Bosons with three-body repulsion on the face-centred cubic lattice at fixed chemical potential: moment bootstrap

Each site of the infinite face-centred cubic lattice holds any number of bosons, n = b†b. A site has 12 neighbours.
H = −Σ_⟨ij⟩ (b_i†b_j + h.c.) + 30 Σ n_i(n_i − 1) + 20 Σ n_i(n_i − 1)(n_i − 2) − 29 Σ n_i.
Bound e, the lowest energy per site over all particle numbers.

Bounds and proved ranges are rounded outwards (lower ends down, upper ends up). Gaps come from the rounded bounds.

For a first lower bound, dropping (b_i − b_j)†(b_i − b_j) ≥ 0 from every bond leaves 30n(n − 1) + 20n(n − 1)(n − 2) − 41n on each site. For n = 0, 1, 2, … this convex function starts 0, −41, −22, 177, so e ≥ −41.

Trial states give the upper bounds −29.246 from a mean-field product with ⟨n⟩ = 1.03 and |⟨b⟩| = 0.49; −29.313 from a product of clusters of 4 sites. A pair gas starts from n = 1 everywhere, with energy −29. Exciting a bond to the normalized first-order correction to its two sites costs Δ = 60, with matrix element τ = 2. Let ψ be the square root of a distribution that excites disjoint bonds with weight y² each, y = 0.033. As ψ ≥ 0 and no off-diagonal element of H is positive, other hops can be dropped, and a bond that is excited with probability w adds at most w(Δ − 2τ/y). The monomer–dimer recursion gives w ≥ 0.001062. With 6 bonds per site that adds at most −0.390, so e ≤ −29.390.

The bootstrap works with the moments of a large periodic lattice's ground state, which stays a ground state when averaged over the space group, complex conjugation and the global phase. Let 1 be a neighbour of site 0, and average over the choices. Then
e = −29⟨n⟩ + 30⟨b†²b²⟩ + 20⟨b†³b³⟩ − 12⟨b₀†b₁⟩.
Minimizing this under constraints that the ground state obeys gives a lower bound. For any operators O, the matrix ⟨O†O′⟩ is positive (positivity), and ⟨[H, O]⟩ = 0 (stationarity). As no O can lower the energy, the matrix G(O, O′) = ½⟨O†[H, O′] + O′†[H, O]⟩ is positive too (stability). For example,
G(b, b) = 29⟨n⟩ − 60⟨b†²b²⟩ − 60⟨b†³b³⟩ + 12⟨b₀†b₁⟩
G(b†, b†) = −29 + 91⟨n⟩ + 240⟨b†²b²⟩ + 60⟨b†³b³⟩ − 12⟨b₀†b₁⟩
G(n, n) = 12⟨b₀†b₁⟩
G(b², b²) = −2⟨b†²b²⟩ − 240⟨b†³b³⟩ − 120⟨b†⁴b⁴⟩ + 24⟨b₀†²b₀b₁⟩
G(b†b², b†b²) = −31⟨b†²b²⟩ − 391⟨b†³b³⟩ − 360⟨b†⁴b⁴⟩ − 60⟨b†⁵b⁵⟩ + 24⟨b₀†²b₀b₁⟩ + 12⟨b₀†³b₀²b₁⟩
G(b†², b†²) = 4 + 1448⟨n⟩ + 2882⟨b†²b²⟩ + 1200⟨b†³b³⟩ + 120⟨b†⁴b⁴⟩ − 48⟨b₀†b₁⟩ − 24⟨b₀†²b₀b₁⟩
G(b, b†b²) = −31⟨b†²b²⟩ − 180⟨b†³b³⟩ − 60⟨b†⁴b⁴⟩ + 12⟨b₀†²b₀b₁⟩

The first rung is positivity for the operators 1, b₀², b₀³, and b, b† and n on site 0 and its 12 neighbours. Later rungs add stationarity and stability, which grow with the moments in use, and these groups of operators with their adjoints (not counting any that the first rung has):
hops (24 operators): b_i†b_j, n_j on bonds at site 0
cubics (122 operators): b_i, n_i b_i, n_i b_j, b_i†b_j² on the hops' bonds
pairs (49 operators): b_i², b_i b_j there
quartics (73 operators): b_i†²b_i², b_i†²b_i b_j, n_i n_j there
integers: ⟨O†(n₀ − m)(n₀ − m − 1)O′⟩ is positive, for m = 0…3 and O of degree 2 or less
Each dual certificate is checked in interval arithmetic. Its residual is controlled by a priori bounds ⟨b†ᵏbᵏ⟩ ≤ 1.7, 1.2, 0.37, 0.20, … for k = 1, 2, …, which follow from G(bᵏ, bᵏ) ≥ 0.

Each row keeps the earlier constraints. Where there was a choice, the first column shows the gap that each candidate would leave, and the best was taken. Gaps to −29.390 are relative to the size of the best trial state's retained hopping energy, which is 0.772.
gap if added | added | moments | largest matrix | e ≥ | gap | seconds (other candidates excluded)
– | first rung | 11 | 14 | −42.009 | 1635% | 0.03
– | stationarity and stability | 23 | 14 | −42.009 | 1635% | 0.05
hops 413%, cubics 259%, pairs 1635%, quartics 1121%, integers 1635%* | cubics | 91 | 74 | −31.389 | 259% | 0.2
hops 157%, pairs 258%, quartics 164%, integers 148% | integers | 98 | 74 | −30.536 | 148% | 0.3
hops 127%*, pairs 147%, quartics 134% | hops | 186 | 74 | −30.367 | 127%* | 2
pairs 124%, quartics 97% | quartics | 359 | 111 | −30.136 | 97% | 3
– | pairs | 419 | 111 | −30.123 | 95% | 4
The last rung has 12 stationarity equations. Its gap is 130% without hops, 125% without stability, 124% without quartics, 110% without cubics, 99% without integers, 97% without pairs and still 95% without stationarity. An asterisk means that the solver stalled short of the optimum, and the entry is the best that was certified with those constraints or some of them.

Some optimal moments of the first and last rungs follow. They are uncertified, and quantities at an optimum use their unrounded values. Extremizing a moment on the last rung, with the energy held below the best trial state's, proves a range for it. A dash marks a first-rung moment that isn't in e, or a range that wasn't calculated.
moment | first rung | last rung | proved range
⟨n⟩ | 1.18 | 1.01 | 0.93 to 1.15
⟨b†²b²⟩ | 0.22 | 0.11 | 0.008 to 0.35
⟨b₀†b₁⟩ | 1.18 | 0.33 | 0.05 to 0.61
⟨n₀n₁⟩ | – | 1.021 | –
⟨b†³b³⟩ | 0.000 | 0.0002 | –
The bounds leave open whether the density is exactly 1. In all, −30.123 ≤ e ≤ −29.390. Fitted to the last rung's moments, the operator A ≈ b₀ + 4.33n₀b₀ − 0.22 Σ_j b_j + 0.18n₀ Σ_j b_j − 0.42 Σ_j n_j b_j has ⟨A†A⟩ = 0.018 before rounding, against 1.0 for its first term alone, so its square is a nearly tight constraint.